Weighted clusters for the spin-1/2 Heisenberg model in a field on the stacked Union Jack lattice, J = (1, 1, 1, 1), h = 3

Spins 1/2 sit on the infinite stacked Union Jack lattice (identical layers directly above each other). Its 3D cell has two sites (A, B), and A(1,0,0) is A shifted by (1,0,0) cells. Each cell's eight bonds form four symmetry classes:
class 1, J₁ = 1: A–A(1,0,0), A–A(0,1,0) (in a layer, making sheets)
class 2, J₂ = 1: A–B, A–B(1,0,0), A–B(0,−1,0), A–B(1,−1,0) (in a layer, making sheets)
class 3, J₃ = 1: A–A(0,0,1) (between layers, making chains)
class 4, J₄ = 1: B–B(0,0,1) (between layers, making chains)
H = Σ J Sᵢ·Sⱼ − h Σ Sᶻᵢ counts each bond once, with h = 3 and ħ = 1. Bound the ground-state energy per site, e.

Bounds are rounded outwards (lower ones down, upper ones up), and the levels in the term-by-term sum down; a tiny safety margin can shift even round values. Unless stated otherwise, gaps and percentages come from the printed numbers.

Let c₁, c₂, c₃, c₄ be the means of ⟨S·S⟩ over each class and m(A), m(B) those of ⟨Sᶻ⟩ over each letter's sites. Then e = c₁ + 2c₂ + 0.5 c₃ + 0.5 c₄ − 1.5 m(A) − 1.5 m(B). Let each bond take the field 0.3 |J| from an A site and 0.5 |J| from a B site. One bond splits by its total Sᶻ, with levels −0.75, 0.25, −0.05, 0.55 in classes 1 and 3; −0.25 ± √0.26, −0.15, 0.65 in class 2; −0.75, 0.25, −0.25, 0.75 in class 4. Term by term, e ≥ −2 × 0.75 − 2 × 0.76 = −3.0200.

Any state bounds e from above. These repeat a unit along the given cell vectors, perhaps with commuting or disjoint gates on top, so that interval arithmetic can evaluate them on the infinite lattice.
optimized unit | repeated by | e ≤
eight unentangled spins | (1,1,0) (1,−1,0) (0,0,2) | −1.0267
eight spins with 32 commuting gates exp(−iθSᶻSᶻ), one a bond, in local axes | (1,1,0) (1,−1,0) (0,0,2) | −1.1138
one 16-site cluster | (2,0,0) (0,2,0) (0,0,2) | −1.0711
one 8-site cluster joined by two 4-site gates | (1,1,0) (1,−1,0) (0,0,2) | −1.1099

For Anderson's cluster bound, spread one cell's total couplings, 2 for c₁, 4 for c₂, 1 for c₃, 1 for c₄, −3 for m(A) and −3 for m(B), over the matching terms in a cluster, to make an operator W. Averaged over its symmetry copies, ⟨W⟩ = 2e in the ground state, so e ≥ λ/2 for its lowest eigenvalue λ. The weights can be tuned, and other terms added with weights that cancel over equivalent places, since neither changes that average. These are five of 32 clusters tried with tuned weights, each the best trade-off of bound and simplicity in its size range, except IV, picked as a weaker contrast:
I, a square with three of its 20 neighbours: A, B, B(0,0,1), A(0,0,1), A(−1,0,0), A(−1,0,1), A(0,1,0)
II, a class-2 bond with seven of its twelve neighbours: A, B, A(−1,1,0), A(−1,0,0), A(0,1,0), A(0,0,1), A(0,0,−1), B(0,0,1), B(0,0,−1)
III, a class-2 bond with ten of its twelve neighbours: A, B, A(−1,1,0), B(1,−1,0), A(−1,0,0), A(0,1,0), A(0,0,1), A(0,0,−1), B(0,0,1), B(0,0,−1), A(1,0,0), A(0,−1,0)
IV, a class-4 bond with its ten neighbours: B, B(0,0,1), B(0,0,−1), B(0,0,2), A, A(−1,0,0), A(0,1,0), A(0,0,1), A(−1,1,0), A(−1,0,1), A(0,1,1), A(−1,1,1)
V, a class-2 bond with its twelve neighbours: A, B, A(−1,1,0), B(1,−1,0), A(−1,0,0), A(0,1,0), B(1,0,0), B(0,−1,0), A(1,0,0), A(0,−1,0), A(0,0,1), A(0,0,−1), B(0,0,1), B(0,0,−1)

The table has certified lower bounds on e, with the number of free weights in brackets. The gap is from a row's best bound to the best trial state's energy, relative to that energy's magnitude, 1.1138.
cluster | sites | bonds by class | equal weights | tuned weights | added pair terms | added three-site terms | gap | seconds
I | 7 | 3+5+2+1 | −1.4141 | −1.3527 (12) | −1.3406 (38) | −1.3011 (132) | 17% | 2
II | 9 | 4+6+2+2 | −1.4729 | −1.2863 (8) | −1.2692 (24) | −1.2528 (79) | 12% | 4
III | 12 | 6+9+2+2 | −1.5127 | −1.2468 (13) | −1.2209 (45) | −1.2057 (179) | 8.3% | 52
IV | 12 | 8+8+4+3 | −1.4027 | −1.2755 (2) | −1.2674 (6) | −1.2644 (18) | 14% | 7
V | 14 | 6+15+2+2 | −1.5662 | −1.2125 (17) | −1.1929 (67) | not run | 7.1% | 33
On V, tuned weights close 78% of the gap from −1.5662 and added pair terms 4.3%.

Number the sites of IV from 1 to 12. Each row's terms share its weight evenly.
for | terms | equal weight | mean in a ground state of that W | tuned weight
c₁ | 5–6, 5–7, 6–9, 7–9, 8–10, 8–11, 10–12, 11–12 | 2 | −0.006 | 2
c₂ | 1–5, 1–6, 1–7, 1–9, 2–8, 2–10, 2–11, 2–12 | 4 | −0.270 | 4
c₃ | 5–8, 6–10, 7–11, 9–12 | 1 | −0.128 | 1
c₄ | 1–2 | 1/3 | −0.169 | 0.389
c₄ | 1–3, 2–4 | 2/3 | −0.111 | 0.611
m(A) | 5, 6, 7, 8, 9, 10, 11, 12 | −3 | 0.265 | −3
m(B) | 1, 2 | −1.5 | −0.048 | −2.655
m(B) | 3, 4 | −1.5 | 0.487 | −0.345
Equal weights let m(B) be −0.048 on site 1 but 0.487 on the equivalent site 3. Tuning gives these two terms the weights −1.3 and −0.17, and both means become 0.414 in a mixture of the tuned W's lowest states. For total Sᶻ = 0, 1, 2, 3, 4, W's lowest levels are −2.5279, −2.5507, −2.5509, −2.4368, −2.1362, and no other sector goes below the least of them. With these rounded weights, interval Cholesky factorization proves W ≥ −2.5510, so e ≥ −1.2755.

That optimum still tells apart operators that the lattice makes equivalent. Added terms equalize the sets (a) and (b) in turn, each the best of up to four tried, using two of the four further free weights.
set | added terms | mean just before its turn | weight
(a) | SˣSˣ + SʸSʸ on 1–8, 1–10, 1–11, 1–12, 2–5, 2–6, 2–7, 2–9 | 0.057 | 1.8
(a) | SˣSˣ + SʸSʸ on 3–5, 3–6, 3–7, 3–9, 4–8, 4–10, 4–11, 4–12 | 0.035 | −1.8
(b) | Sᶻ₂Sᶻ₅, Sᶻ₂Sᶻ₆, Sᶻ₂Sᶻ₇, Sᶻ₁Sᶻ₈, Sᶻ₂Sᶻ₉, Sᶻ₁Sᶻ₁₀, Sᶻ₁Sᶻ₁₁, Sᶻ₁Sᶻ₁₂ | 0.010 | 2.3
(b) | Sᶻ₃Sᶻ₅, Sᶻ₃Sᶻ₆, Sᶻ₃Sᶻ₇, Sᶻ₄Sᶻ₈, Sᶻ₃Sᶻ₉, Sᶻ₄Sᶻ₁₀, Sᶻ₄Sᶻ₁₁, Sᶻ₄Sᶻ₁₂ | 0.005 | −2.3
The eight earlier weights are now 2, 4, 1, 0.8, 0.2, −3, −2.8, −0.2. With this rounding, W ≥ −2.5357, so e ≥ −1.2679, a gain of 0.0076. With unrounded weights, the two steps bring 61% and 39% of the gain. The table's −1.2674 comes from a separate certificate, with all six free weights tuned to seven decimals.

The best lower bound is the table's entry for V with added pair terms, whose certificate isn't printed. So −1.1929 ≤ e ≤ −1.1138, which is 0.0871 to 0.1662 below the unentangled state's −1.0267. Diagonalizing 14 sites with periods (1,1,−2) (1,0,2) (1,−1,−1) gives an uncertified −0.9807, which the upper bound rules out for the infinite lattice.
uncertified mean | optimum of cluster V | best trial state | difference × coefficient in e
c₁ | −0.2293 | −0.2603 | −0.0310
c₂ | −0.0644 | −0.0392 | 0.0504
c₃ | −0.3095 | −0.2821 | 0.0137
c₄ | 0.0266 | 0.2256 | 0.0995
m(A) | 0.0849 | 0.0229 | 0.0930
m(B) | 0.3773 | 0.4749 | −0.1464
The last column adds up to 0.0792, which differs from cluster V's gap of 0.0791 owing to rounding.

Retuning cluster III, without added terms, at other values of h gives these bounds, beside some of its uncertified means:
h | e ≥ | m(A) | m(B)
0 | −0.9262 | 0.00 | 0.00
1 | −0.9634 | 0.04 | 0.10
2 | −1.0713 | 0.07 | 0.21
4 | −1.4865 | 0.12 | 0.42
5 | −1.7931 | 0.20 | 0.48
7 | −2.5626 | 0.37 | 0.50
Used as a trial state at another h, the original ground state has energy e + (−0.5 m(A) − 0.5 m(B))(h − 3), which can't be below that row's bound. Since e ≤ −1.1138, h = 5 gives 0.5 m(A) + 0.5 m(B) ≤ (−1.7931 + 1.1138)/(−2) ≤ 0.340 and h = 1 gives 0.5 m(A) + 0.5 m(B) ≥ (−0.9634 + 1.1138)/2 ≥ 0.075.